Gap of a valence-bond solid of spins 5/2 and 2

An infinite chain repeats the sites A, B, C, of spins 5/2, 2, 5/2. H = Σhᵢ has P(7/2) + P(9/2) on AB, 2P(7/2) + 2P(9/2) on BC and 4P(3) + 4P(4) + 4P(5) on CA, where P(J) projects two neighbours on total spin J. Bound the bulk gap Δ.

All bounds are rounded outwards (lower ones down, upper ones up). The percentage width comes from the printed bounds, as does the percentage after “at least”, which is rounded down.

The ground state Ω has n = 2, 2, 3 spin-½ singlets on AB, BC, CA, which caps J at 5/2, 5/2, 2, and is unique by the AKLT argument. With x = Sᵢ·Sᵢ₊₁:
AB: J = 1/2, 3/2, 5/2, 7/2, 9/2 has x = −7, −11/2, −3, 1/2, 5, so h = −(x + 7)(2x + 11)(x + 3)(6x − 35)/10080
BC: J = 1/2, 3/2, 5/2, 7/2, 9/2 has x = −7, −11/2, −3, 1/2, 5, so h = −(x + 7)(2x + 11)(x + 3)(6x − 35)/5040
CA: J = 0, 1, 2, 3, 4, 5 has x = −35/4, −31/4, −23/4, −11/4, 5/4, 25/4, so h = (4x + 35)(4x + 31)(4x + 23)(48x² − 408x + 755)/3225600

Upper bounds. The single mode ΣuᵢSᵢᶻΩ is orthogonal to Ω. Sᵢᶻ raises a bond's total spin J by at most 1, so the bond costs K|uᵢ − uᵢ₊₁|², with K the product of the top J's probability, the mean squared matrix element and the first penalty. Correlations are ⟨SᵢᶻSⱼᶻ⟩ = (Sᵢ+1)(Sⱼ+1)/3 times −n/(n+2) for each bond between.
bond | J: probability | squared element | K | −n/(n+2)
AB | 1/2: 3/10, 3/2: 21/50, 5/2: 7/25 | 5/2 → 7/2: 6/7 | 6/25 | −1/2
BC | 1/2: 3/10, 3/2: 21/50, 5/2: 7/25 | 5/2 → 7/2: 6/7 | 12/25 | −1/2
CA | 0: 2/9, 1: 7/15, 2: 14/45 | 2 → 3: 27/20 | 42/25 | −3/5
For uᵢ = (−1)ⁱ a cell has energy 48/5 and squared norm 563/17, so Δ ≤ 816/2815. Multiplying uᵢ by 2, 4, −1 on A, B, C changes these to 366/25 and 323/4, so Δ ≤ 0.182. Optimizing a plane wave that alters Ω's matrix-product tensors on 1, 2, 3 sites (23, 117, 602 parameters, 2 s) gives Δ ≤ 0.181, 0.143, 0.135 at a phase per cell of π. On 2 sites, waves with Sᶻ = 0, 1, 2 give 0.143, 0.143, 0.394.

On three sites the penalized spins of the two bonds overlap by 6j symbols. The lowest sectors of h₁ + h₂ with several states in which both bonds can be penalized:
sites | total spin | bond spins | overlaps | least nonzero level
ABC | 2 | 7/2,9/2 × 7/2,9/2 | [[17/45,2√5/63], [2√5/63,1/126]] | 0.7546
ABC | 3 | 7/2,9/2 × 7/2,9/2 | [[38/63,4√11/63], [4√11/63,5/126]] | 4802E⁴ − 28812E³ + 58065E² − 44541E + 10494 = 0, E = 0.4247
ABC | 4 | 7/2,9/2 × 7/2,9/2 | [[2/3,4√5/21], [4√5/21,5/42]] | 4802E⁴ − 28812E³ + 54537E² − 33957E + 3630 = 0, E = 0.1336
ABC | 5 | 7/2,9/2 × 7/2,9/2 | [[23/63,2√455/63], [2√455/63,5/18]] | (E − 3)(98E² − 294E + 171) = 0, E = (21 − 3√11)/14
BCA | 1 | 7/2 × 3 | [[√70/35]] | 35E² − 210E + 264 = 0, E = 1.793
BCA | 2 | 7/2,9/2 × 3,4 | [[22√7/105,8√5/105], [√35/42,1/42]] | 8575E⁴ − 102900E³ + 421428E² − 676368E + 353088 = 0, E = 1.038
BCA | 3 | 7/2,9/2 × 3,4,5 | [[29√210/630,13√2/42,√33/63], [√2310/126,√22/42,√3/126]] | (E − 4)(12005E⁴ − 144060E³ + 547134E² − 689724E + 158400) = 0, E = 0.2924
BCA | 4 | 7/2,9/2 × 3,4,5 | [[√154/42,3√10/14,√35/21], [√770/42,3√2/14,√7/42]] | (E − 4)(E − 6)(49E² − 294E + 330) = 0, E = (21 − √111)/7
CAB | 1 | 3 × 7/2 | [[√70/35]] | 35E² − 175E + 132 = 0, E = 0.9257
CAB | 2 | 3,4 × 7/2,9/2 | [[22√7/105,√35/42], [8√5/105,1/42]] | 8575E⁴ − 85750E³ + 270739E² − 281820E + 88272 = 0, E = 0.5828
CAB | 3 | 3,4,5 × 7/2,9/2 | [[29√210/630,√2310/126], [13√2/42,√22/42], [√33/63,√3/126]] | (E − 4)(12005E⁴ − 120050E³ + 357602E² − 287385E + 39600) = 0, E = 0.1729
CAB | 4 | 3,4,5 × 7/2,9/2 | [[√154/42,√770/42], [3√10/14,3√2/14], [√35/21,√7/42]] | (E − 4)(E − 5)(49E² − 245E + 165) = 0, E = (35 − √565)/14
Over all sectors, listed or not, the nonzero levels are at least 0.1335 on ABC; 0.2923 on BCA; 0.1728 on CAB. As H² ≥ Σ(hᵢ + hᵢ₊₁)² − Σhᵢ², and h² is at most its largest weight times h, H² ≥ γH holds with γ, set by CA, equal to 0.2923 + 0.1728 − 4, which is not positive.

Lower bounds. Let εₘ be the least nonzero level of m consecutive terms with open ends. Terms more than 1 apart commute, so their products are ≥ 0, and ‖h‖ ≤ 4. Squaring the block and adding its translates, as Knabe did, then gives Δ ≥ (mεₘ − 4)/(m − 1), which no length below makes positive. More flexibly, a semidefinite program makes Σᵢⱼhᵢhⱼ/(m − |i − j|) − γΣhᵢ/m + Y⊗1 − 1⊗Y ≥ 0 on the block, where Y acts on the excited states of m − 1 terms, within each total spin. Over all translates Y cancels and only distant products are missing, so H² ≥ γH and Δ ≥ γ.
m | largest matrix | εₘ ≥ | its total spin and sites | unknowns in Y | γ | seconds
2 | 5 | 0.1335 | 4, ABC | 7 | fails (≈ −1.5) | 0.05
3 | 22 | 0.1299 | 3/2, CABC | 139 | fails (≈ −0.12) | 0.2
4 | 105 | 0.1527 | 7/2, BCABC | 2958 | 0.0985 | 9
5 | 470 | 0.1517 | 2, ABCABC | – | not run | 2

What mattered at m = 4. Each version of that inequality is limited by a worst block state (uncertified), whose products at distance 0, 1, … add up to about the best γ, in units of its energy. With Y = 0 it has 4, 25, 50, 21% of its energy on successive terms, whereas Y forces equal shares, on average over where the block starts.
version | % of its energy in the leading parts of h | products by distance | γ
Y = 0 | BC(7/2): 43, AB(7/2): 22, CA(3): 20, BC(9/2): 8, the rest: 7 | 2.245, −2.846, 0.256, 0.003 | none
no products beyond distance 1 | AB(7/2): 31, BC(7/2): 31, CA(3): 20, BC(9/2): 7, the rest: 11 | 2.161, −2.559 | none
full | AB(7/2): 49, BC(7/2): 27, CA(3): 15, AB(9/2): 3, the rest: 6 | 1.8186, −1.9664, 0.2364, 0.0098 | 0.0985

So 0.0985 ≤ Δ ≤ 0.135, a width of 27% of the upper bound. The bound from the best explicit u above is too high by at least 34%.